Moment hierarchy for the spin-5/2 Heisenberg model on a five-coordinated hexagonal net, J = (−1, 0.3, 0.4)

Spins 5/2 sit on an infinite five-coordinated hexagonal net. Its 3D cell has six sites (A1 to A6), and A4(−1,−1,−1) is A4 shifted by (−1,−1,−1) cells. Each cell's 15 bonds form three symmetry classes:
class 1, J₁ = −1: A1–A2, A1–A3, A2–A4(−1,−1,−1), A3–A5(0,−1,1), A4–A6, A5–A6(−1,0,0) (making chains)
class 2, J₂ = 0.3: A1–A6, A2–A5, A3–A4(0,−1,0) (making dimers)
class 3, J₃ = 0.4: A1–A4, A1–A5, A2–A3(−1,0,−1), A2–A6(−1,0,0), A3–A6, A4–A5(0,0,1) (making chains)
H = Σ J Sᵢ·Sⱼ counts each bond once, with ħ = 1. Bound the ground-state energy per site, e.

Bounds and proved ranges are rounded outwards (lower ends down, upper ends up), and a tiny safety margin can shift even round values. Gaps and percentages come from the printed numbers.

Let c₁, c₂, c₃ be the means of ⟨S·S⟩ over each class. Then e = −c₁ + 0.15 c₂ + 0.4 c₃. Adding angular momenta shows −c₁ ≥ −25/4 on a bond, 2c₃ ≥ −15 on a two-arm star (A1, A4, A5) and c₂ + 2c₃ ≥ −85/4 on a three-arm star (A1, A4, A5, A6). Multiplying by 1, 0.05 and 0.15 and summing gives e ≥ −10.1875.

Any state bounds e from above. These repeat a unit along the given cell vectors, perhaps with commuting or disjoint gates on top, so that interval arithmetic can evaluate them on the infinite lattice.
optimized unit | repeated by | e ≤
twelve unentangled spins | (1,0,0) (0,1,0) (0,0,2) | −9.6875 + 10⁻⁶
twelve spins with 30 commuting gates exp(−iθSᶻSᶻ), one a bond, in local axes | (1,0,0) (0,1,0) (0,0,2) | −9.7935
two 6-site clusters | (1,0,0) (0,1,0) (0,0,2) | −9.6875 + 10⁻⁶
four 6-site clusters joined by twelve 2-site gates | (1,2,0) (1,1,−2) (1,0,0) | −9.7296

The matrix ⟨P†Q⟩ over any list of operators is positive semidefinite in every state. A ground state averaged over symmetries keeps its energy, so entries can be equated under translations and 6 point operations, and many vanish or coincide by spin symmetries and time reversal. Optimizing over the remaining entries, or moments, is a semidefinite program, whose dual certificate is verified in interval arithmetic. The list is centred on A1, with 1 included, and reach is the sum of an operator's sites' distances from the centre, in bonds. For example, with A1, A2, A6 as sites 0 to 2, the matrix's real part, summed over components, includes
P \ Q | S₀ | S₁ | S₂ | iS₀×S₁ | iS₀×S₂
S₀ | 35/4 | c₁ | c₂ | −c₁ | −c₂
S₁ | c₁ | 35/4 | ⟨S₁·S₂⟩ | c₁ | 0
S₂ | c₂ | ⟨S₁·S₂⟩ | 35/4 | 0 | c₂
iS₀×S₁ | −c₁ | c₁ | 0 | 1225/16 − c₁ − ⟨(S₀·S₁)²⟩ | (35/4)⟨S₁·S₂⟩ − Re⟨(S₀·S₁)(S₀·S₂)⟩
iS₀×S₂ | −c₂ | 0 | c₂ | (35/4)⟨S₁·S₂⟩ − Re⟨(S₀·S₁)(S₀·S₂)⟩ | 1225/16 − c₂ − ⟨(S₀·S₂)²⟩

rung | operators added (how many) | moments | e ≥ | relative gap to −9.7935 | uncertified c₁, c₂, c₃ | seconds
1 | Sᵢ to reach 1 (6) | 10 | −13.5626 | 38% | 8.75, −8.75, −8.75 | <0.1
2 | Sᵢ to reach 2 (19) | 65 | −13.5626 | 38% | 8.75, −8.75, −8.75 | <0.1
3 | Sᵢ·Sⱼ on bonds to reach 3 (22) | 184 | −13.5626 | 38% | 8.75, −8.75, −8.75 | <0.1
4 | Sᵢ×Sⱼ on bonds to reach 3 (22) | 393 | −9.9327 | 1.4% | 6.21, −6.74, −6.77 | 0.1
5 | rank-2 SᵢSⱼ on bonds to reach 3 (22) | 393 | −9.9327 | 1.4% | 6.21, −6.74, −6.77 | 0.1
6 | products of spins two steps apart to reach 2 (60) | 1140 | −9.8975 | 1.1% | 6.21, −6.68, −6.72 | 1
7 | three-spin products to reach 2 (40) | 1268 | −9.8918 | 1.0% | 6.21, −6.67, −6.71 | 2
8 | Sᵢ to reach 4 (125); Sᵢ·Sⱼ on bonds to reach 4 (29); Sᵢ×Sⱼ on bonds to reach 4 (29); rank-2 SᵢSⱼ on bonds to reach 4 (29) | 4440 | −9.8445 | 0.52% | 6.19, −6.61, −6.64 | 28
Rank 2 is the symmetric traceless part of the tensor product, and pairs two steps apart get all three products. Three-spin products live on connected triples, as Sᵢ(Sⱼ·Sₖ) and Sᵢ·(Sⱼ×Sₖ). The levels of a bond require −c₁ ≥ −6.25, but rungs 1, 2 and 3 have −8.75, −8.75 and −8.75. Rung 4 has −6.21.

Starting from rung 7's −9.8918, each group of operators is either dropped or extended by one shell, and the extensions' gains were used to choose rung 8:
operators | e ≥ if dropped | next reach (how many) | moments | e ≥ if extended
Sᵢ | −9.9393 | 3 (53) | 1952 | −9.8594
Sᵢ·Sⱼ on bonds | −9.8936 | 4 (29) | 1417 | −9.8917
Sᵢ×Sⱼ on bonds | −9.9240 | 4 (29) | 1566 | −9.8915
rank-2 SᵢSⱼ on bonds | −9.8918 | 4 (29) | 1715 | −9.8918
products of spins two steps apart | −9.8996 | 3 (102) | 2039 | −9.8907
three-spin products | −9.8975 | 3 (100) | 2402 | −9.8904
Dropping Sᵢ costs most, 0.0475 or 48% of that rung's gap. Of the extensions that were run, that of Sᵢ gains most, 0.0324 or 33% of that rung's gap.

Rung 8 raises the −10.1875 worked out above to −9.8445, with a separate certificate that isn't printed. So −9.8445 ≤ e ≤ −9.7935, which is 0.1060 to 0.1570 below the unentangled state's −9.6875. Quantum Monte Carlo on 1296 sites at temperature 1/20 gives an uncertified −9.8213 ± 0.0026. Minimizing and maximizing a mean under rung 7 and e ≤ −9.7935 bounds it too.
symmetry-averaged mean | rung 8, uncertified | best trial state | proved range
c₁ | 6.195 | 6.191 | ≥ 6.034
c₂ | −6.613 | −6.537 | −7.136 to −6.104
c₃ | −6.645 | −6.555 | −6.950 to −6.374
S·S on A1–A4(0,0,−1) (2 steps) | 6.156 | not run | ≥ 5.441
S·S on A1–A2(1,0,0) (2 steps) | 6.160 | not run | ≥ 5.482
S·S on A1–A2(0,0,1) (3 steps) | −6.130 | not run | −6.957 to −4.795
S·S on A1–A3(−1,0,0) (3 steps) | 6.134 | not run | not run
S·S on A1–A5(0,−1,0) (4 steps) | −6.133 | not run | not run

At other values of J₂, rung 7 and a state with commuting gates, its repeating unit and angles chosen afresh for each row, give these bounds, beside the rung's uncertified means:
J₂ | e ≥ | e ≤ | relative gap | c₁ | c₂ | c₃ | S·S on A1–A4(0,0,−1)
−0.3 | −7.9626 | −7.8996 | 0.80% | 6.18 | −6.14 | −6.77 | 6.20
−0.1 | −8.5879 | −8.5141 | 0.87% | 6.20 | −6.35 | −6.76 | 6.23
0.1 | −9.2321 | −9.1464 | 0.94% | 6.21 | −6.52 | −6.74 | 6.23
0.5 | −10.5651 | −10.4531 | 1.1% | 6.20 | −6.79 | −6.67 | 6.19
0.7 | −11.2501 | −11.1234 | 1.1% | 6.18 | −6.90 | −6.64 | 6.16
1.1 | −12.6494 | −12.4903 | 1.3% | 6.13 | −7.08 | −6.55 | 6.09